A Schur complement for atoms coupled to cavities on a triangle with a tail

The bonds ⟨ij⟩ are 1–2, 1–3, 2–3, 3–4. N bosonic excitations hop by −Σ t(bᵢ†bⱼ + bⱼ†bᵢ). On site 4 a two-level atom holds at most one, at energy δ, and elsewhere a cavity holds any number, at energy 0. Enclose the lowest eigenvalue E₀ for
  (a) N = 2; t = 1; δ = −8
  (b) N = 2; t = 2 on 3–4 and 1 elsewhere; δ = −6
  (c) N = 2; t = 1; δ = 2

Bounds, including intermediate ones, are rounded outwards (lower ones down, upper ones up). Percentages come from the rounded numbers as printed.

(a) Use the symmetric wavefunction ψ of the N positions, labelled by the sites' occupations. A hop from a site with n bosons then carries a factor n. No off-diagonal element is positive, so by Perron–Frobenius some ground state is nonnegative and has every symmetry. Up to the site permutation (1 2), the amplitudes (with their weights) are ψ₁ on 2000 (2), ψ₂ on 1100 (2), ψ₃ on 1010 (4), ψ₄ on 1001 (4), ψ₅ on 0020 (1), ψ₆ on 0011 (2). The weight w counts the configurations that share an amplitude, times N!/Π nᵢ!. H is symmetric for the squared norm Σ wψ², and ⟨H⟩ = Σ wψ(Hψ)/Σ wψ². On the amplitudes, H acts as
  (Hψ)₁ = −2ψ₂ − 2ψ₃
  (Hψ)₂ = −2ψ₁ − 2ψ₃
  (Hψ)₃ = −ψ₁ − ψ₂ − ψ₃ − ψ₄ − ψ₅
  (Hψ)₄ = −ψ₃ − 9ψ₄ − ψ₆
  (Hψ)₅ = −4ψ₃ − 2ψ₆
  (Hψ)₆ = −2ψ₄ − ψ₅ − 8ψ₆

Single out ψ₄, which has the lowest diagonal entry. Call its index a, and write Hₐₖ for the coefficient of ψₖ in (Hψ)ₐ. The block Q of the other amplitudes has no positive off-diagonal element. So for any positive vector u, it exceeds the diagonal matrix of the ratios dₖ = (Qu)ₖ/uₖ by a sum of squares. Eliminating those amplitudes then proves H ≥ E, if E is below every dₖ and Σₖ HₐₖHₖₐ/(dₖ − E) ≤ Hₐₐ − E. With u = (1, …, 1) the ratios are −4, −4, −4, −6, −9, and E = −10.5 passes:
  1/(−4 + 10.5) + 2/(−9 + 10.5) ≤ 1.4872 ≤ −9 + 10.5 = 1.5.

With u = (1, 1, 2, 3, 11) the ratios are −6, −6, −7/2, −10, −91/11, and E = −10.2 passes:
  1/(−7/2 + 10.2) + 2/(−91/11 + 10.2) ≤ 1.1870 ≤ −9 + 10.2 = 1.2.

For an upper bound, ψ = (1, 1, 3, 19, 5, 20) has Hψ = (−8, −8, −29, −194, −52, −203) and ⟨H⟩ = (−16 − 16 − 348 − 14744 − 260 − 8120)/(2 + 2 + 36 + 1444 + 25 + 800) ≤ −10.1792. Second-order perturbation theory, Hₐₐ − Σₖ HₐₖHₖₐ/(Hₖₖ − Hₐₐ), gives −9 − 1/8 − 2 = −11.125, provably too low.

Hence −10.2 ≤ E₀ ≤ −10.1792, a gap of 0.95% of the trial energy's depth below the best unsymmetrized configuration (at −8). Numerically (uncertified) E₀ ≈ −10.1813, so the lower bound has 90% of the slack.

(b) Now
  (Hψ)₁ = −2ψ₂ − 2ψ₃
  (Hψ)₂ = −2ψ₁ − 2ψ₃
  (Hψ)₃ = −ψ₁ − ψ₂ − ψ₃ − 2ψ₄ − ψ₅
  (Hψ)₄ = −2ψ₃ − 7ψ₄ − ψ₆
  (Hψ)₅ = −4ψ₃ − 4ψ₆
  (Hψ)₆ = −2ψ₄ − 2ψ₅ − 6ψ₆

Single out ψ₄. With u = (1, …, 1) the ratios are −4, −4, −4, −8, −8, and E = −9.3 passes:
  4/(−4 + 9.3) + 2/(−8 + 9.3) ≤ 2.2932 ≤ −7 + 9.3 = 2.3.

With u = (1, 1, 2, 4, 6) the ratios are −6, −6, −4, −8, −22/3, and E = −9 passes:
  4/(−4 + 9) + 2/(−22/3 + 9) ≤ 2.0000 ≤ −7 + 9 = 2.

For an upper bound, ψ = (1, 1, 4, 11, 8, 13) has Hψ = (−10, −10, −36, −98, −68, −116) and ⟨H⟩ = (−20 − 20 − 576 − 4312 − 544 − 3016)/(2 + 2 + 64 + 484 + 64 + 338) = −4244/477 ≤ −8.8972. Second-order perturbation theory gives −7 − 2/3 − 2 ≈ −9.667, provably too low.

Hence −9 ≤ E₀ ≤ −8.8972, a gap of 3.5% of the trial energy's depth below the best unsymmetrized configuration (at −6). Numerically E₀ ≈ −8.8994, so the lower bound has 98% of the slack.

(c) Now
  (Hψ)₁ = −2ψ₂ − 2ψ₃
  (Hψ)₂ = −2ψ₁ − 2ψ₃
  (Hψ)₃ = −ψ₁ − ψ₂ − ψ₃ − ψ₄ − ψ₅
  (Hψ)₄ = −ψ₃ + ψ₄ − ψ₆
  (Hψ)₅ = −4ψ₃ − 2ψ₆
  (Hψ)₆ = −2ψ₄ − ψ₅ + 2ψ₆

Single out ψ₃. With u = (1, …, 1) the ratios are −2, −2, 0, −2, −1, and E = −4.47 passes:
  2/(−2 + 4.47) + 2/(−2 + 4.47) + 1/(0 + 4.47) + 4/(−2 + 4.47) ≤ 3.4626 ≤ −1 + 4.47 = 3.47.

With u = (10, 10, 3, 12, 3) the ratios are −2, −2, 0, −1/2, −4, and E = −4.18 passes:
  2/(−2 + 4.18) + 2/(−2 + 4.18) + 1/(0 + 4.18) + 4/(−1/2 + 4.18) ≤ 3.1611 ≤ −1 + 4.18 = 3.18.

For an upper bound, ψ = (8, 8, 9, 2, 10, 2) has Hψ = (−34, −34, −37, −9, −40, −10) and ⟨H⟩ = (−544 − 544 − 1332 − 72 − 400 − 40)/(128 + 128 + 324 + 16 + 100 + 8) = −733/176 ≤ −4.1647. Second-order perturbation theory gives −1 − 2 − 2 − 1/2 − 4 = −9.5, provably too low.

Hence −4.18 ≤ E₀ ≤ −4.1647, a gap of 0.37% of the trial energy's depth below the best unsymmetrized configuration (at 0). Numerically E₀ ≈ −4.1686, so the lower bound has 75% of the slack.